Lowest level of an octomino with hard, attractive and free walls

· · · A ·
· · · B ·
C D E F G
· H · · ·

In the union of these 8 unit squares, a particle has the energy ∫|∇ψ|² + ∮αψ², so that ∂ψ/∂n + αψ = 0 on the boundary. Here α = 0 (free, or Neumann) along the top of CDE, the bottom of H and the bottom of EFG; α = −0.5 along the left of H, the right of AB and the top of G; and α = ∞ (hard, ψ = 0) on every other wall. Bound the lowest eigenvalue λ, in the continuum, and decide its sign. Also bound s = ∫ψ² over the walls with α = −0.5, for the normalized ground state.

Bounds are rounded outwards (lower ones down, upper ones up). Gaps and the bounds on s come from the printed numbers.

Along a straight run of squares, the energy per unit probability is at least the lowest level of an interval with the same length and end coefficients.

direction | runs | length | α at the ends | level ≥
along x | A, B, H | 1 | −0.5, ∞ | 1.358
along x | CDEFG | 5 | ∞, ∞ | 0.394
along y | ABF | 3 | 0, ∞ | 0.274
along y | C | 1 | 0, ∞ | 2.467
along y | DH | 2 | 0, 0 | 0
along y | E | 1 | 0, 0 | 0
along y | G | 1 | −0.5, 0 | −0.596

No square's two runs are cheaper than G's, so slicing gives λ ≥ −0.202.

From above, try a piecewise bilinear ψ with these corner values:

 ·  ·  ·  0  0  ·
 ·  ·  ·  0  9  ·
 0  2  6  0 15  0
 0  0  0 13 13  0
 ·  0  0  ·  ·  ·

Summed over A to H, ∫|∇ψ|² = (324 + 954 + 16 + 136 + 508 + 744 + 1186 + 0)/6 = 1934/3 and ∫ψ² = (324 + 1764 + 16 + 208 + 976 + 4098 + 2356 + 0)/36 = 4871/18. The integral of ψ² is 249 where α = −0.5. So λ ≤ 9363/4871 ≤ 1.923.

Hersch's method gives each shared edge its own number p, and adds p∫ψ² over that edge to the energy on one side and −p∫ψ² on the other, which changes nothing in total. Each square then separates into intervals with these Robin coefficients at their ends (α at walls), and λ is at least the lowest square's level. The table gives each interval's two coefficients and its ground state, with rounded constants and coordinates measured within the square, and adds up the exact levels, each rounded down.

square | x ends: ground state | y ends: ground state | level ≥
A | (∞, −0.5): sin(1.17x) | (−1.2, ∞): sinh(0.790(1−y)) | 1.358 − 0.625 = 0.733
B | (∞, −0.5): sin(1.17x) | (−0.8, 1.2): sinh(0.704(1−y) + 0.67) | 1.358 − 0.496 = 0.862
C | (∞, −1.5): sinh(1.29x) | (∞, 0): sin(πy/2) | −1.659 + 2.467 = 0.808
D | (1.5, −0.4): sin(0.603x + 0.38) | (0.5, 0): cos(0.653(1−y)) | 0.363 + 0.426 = 0.789
E | (0.4, 0.3): cos(0.812x − 0.46) | (0, 0): 1 | 0.659
F | (−0.3, 0.5): sin(0.216(1−x) + 0.41) | (0, 0.8): cos(0.791y) | 0.046 + 0.625 = 0.671
G | (−0.5, ∞): sin(1.17(1−x)) | (0, −0.5): cosh(0.772y) | 1.358 − 0.596 = 0.762
H | (−0.5, ∞): sin(1.17(1−x)) | (0, −0.5): cosh(0.772y) | 1.358 − 0.596 = 0.762

Hence λ ≥ 0.659, set by E. Subdividing tightens this. Each row below uses the optimal p on its grid for the lower bound, and Rayleigh–Ritz with piecewise biquadratic functions for the upper one. The best trial state's kinetic energy is 1.44. Graded parts grow as 1:3:5:… from both ends.

parts per side | numbers p | functions | lower | upper | gap/kinetic energy | time
1 | 7 | 33 | 0.716 | 1.439 | 50% | 7 ms
2 equal | 46 | 133 | 0.884 | 1.355 | 33% | 10 ms
4 graded | 220 | 525 | 1.045 | 1.263 | 15% | 30 ms
8 graded | 952 | 2077 | 1.132 | 1.226 | 6.5% | 90 ms
16 graded | 3952 | 8253 | 1.172 | 1.211 | 2.7% | 0.3 s

The attraction is too weak to pull λ below zero, which the printed certificate is the first to prove.

If α = −0.5 is changed to β, the old ground state shows that the new level is at most 1.211 + (β + 0.5)s.

β | lower | upper | hence
−0.75 | 1.016 | 1.064 | s ≤ 0.780
−0.55 | 1.136 | 1.191 | s ≤ 1.50
−0.45 | 1.180 | 1.238 | nothing
−0.25 | 1.247 | 1.309 | s ≥ 0.144

The best biquadratic trial state has s = 0.464, with 54.7% along the right of AB, 37.3% along the top of G and 8.0% along the left of H.